A massless particle in the exponential well in one dimension: local-energy bounds for a nonlocal operator

In the continuum in one dimension (ħ = c = 1), H = |p| + V(r), where |p| = √(−∇²), r = |x| and V = −25e^(−r). Bound the lowest level E for even parity and odd parity. Gaps are relative to the binding energy.

Bounds are rounded outwards (lower ones down, upper ones up). Gaps come from the printed numbers.

Dividing out x turns the odd sector into the radial problem in D = 3 dimensions, and the even one has D = 1. The kernel of |p| is negative off the diagonal, so Barta's inequality survives: E ≥ inf L, with L = V + (|p|ψ)/ψ, for any positive ψ. Take ψ = z^h Q(z), with z = a²/(a² + r²), h = (D + 1)/2 and a polynomial Q. Since z^h is the Poisson kernel, |p| acts on it by a derivative in a, and further derivatives give |p|z^(h+j) = z^h Tⱼ(z)/a, with T₀ = 2hz − 1 and Tⱼ₊₁ = Tⱼ + [Tⱼ/2 − (1 − z)(hTⱼ + zTⱼ′)]/(h + j). For each number of terms, a is chosen anew and linear programs choose Q, which is rounded to integers, and interval arithmetic proves each infimum. The tables show L at a few radii, the Ritz upper bound from the same functions, and the gap between the two bounds.

For even parity, D = 1, and the recursion starts with T₀ = −1 + 2z, T₁ = −1/2 − 2z + 4z², T₂ = −3/8 − 3z/4 − 3z² + 6z³ and T₃ = −5/16 − z/2 − z² − 4z³ + 8z⁴.
- a = 0.2 and Q = 1 give L = V + (−5 + 10z) ≥ −20.57, tightest at r ≈ 0.24. This ψ has ⟨|p|⟩ = 5/2 and ⟨V⟩ ≈ −22.212.
- a = 0.2 and Q = 10 − z give L = V + (−95 + 220z − 40z²)/(2Q) ≥ −20.28, tightest at r ≈ 0 and 0.24.
- a = 0.15 and Q = 35 − 31z + 13z² give L = V + (−975 + 4890z − 6520z² + 3120z³)/(6Q) ≥ −19.96, tightest at r ≈ 0, 0.082 and 0.24.
- a = 0.2 and Q = 14 + 154z − 484z² + 730z³ − 553z⁴ + 169z⁵ give L ≥ −19.847, tightest at r ≈ 0, 0.077 and 0.40.
- With four terms the search removed under 15% of the error, so no bound is listed.
terms | L(0.02) | L(0.06) | L(0.12) | L(0.25) | L(0.6) | lower | upper | gap | lower bound's time
1 | −19.60 | −19.37 | −19.82 | −20.57 | −17.72 | −20.57 | −19.712 | 4.3% | 6 ms
2 | −19.87 | −19.52 | −19.74 | −20.26 | −17.43 | −20.28 | −19.712 | 2.9% | 0.1 s
3 | −19.68 | −19.88 | −19.86 | −19.95 | −17.28 | −19.96 | −19.718 | 1.2% | 0.2 s
6 | −19.585 | −19.809 | −19.796 | −19.779 | −19.385 | −19.847 | −19.7566 | 0.46% | 0.3 s
With up to eight terms Ritz reaches −19.7568, which leaves a gap of 0.46% of the binding energy, itself about 19.8.

For odd parity, D = 3, and the recursion starts with T₀ = −1 + 4z, T₁ = −1/4 − 2z + 6z², T₂ = −1/8 − z/2 − 3z² + 8z³ and T₃ = −5/64 − z/4 − 3z²/4 − 4z³ + 10z⁴.
- a = 0.3 and Q = 1 give L = V + (−10 + 40z)/3 ≥ −15.32, tightest at r ≈ 0.37. This ψ has ⟨|p|⟩ = 5 and ⟨V⟩ ≈ −19.59896.
- a = 0.25 and Q = 29 − 35z + 16z² give L = V + (−89 + 712z − 1032z² + 512z³)/Q ≥ −14.81, tightest at r ≈ 0.16 and 0.34.
- a = 0.3 and Q = 12 + 523z − 1607z² + 2339z³ − 1725z⁴ + 521z⁵ give L ≥ −14.685, tightest at r ≈ 0.14, 0.27 and 0.49.
- With two or four terms the search removed under 15% of the error, so no bound is listed.
terms | L(0.05) | L(0.15) | L(0.3) | L(0.6) | L(1.5) | lower | upper | gap | lower bound's time
1 | −14.14 | −14.18 | −15.19 | −14.39 | −8.40 | −15.32 | −14.598 | 4.9% | 8 ms
3 | −14.25 | −14.79 | −14.79 | −13.91 | −8.09 | −14.81 | −14.619 | 1.3% | 0.1 s
6 | −14.264 | −14.682 | −14.682 | −14.634 | −12.79 | −14.685 | −14.6489 | 0.25% | 0.3 s
With up to eight terms Ritz reaches −14.6489, which leaves a gap of 0.25% of the binding energy, itself about 14.6.

The step from even parity to odd parity is between 5.07 and 5.20.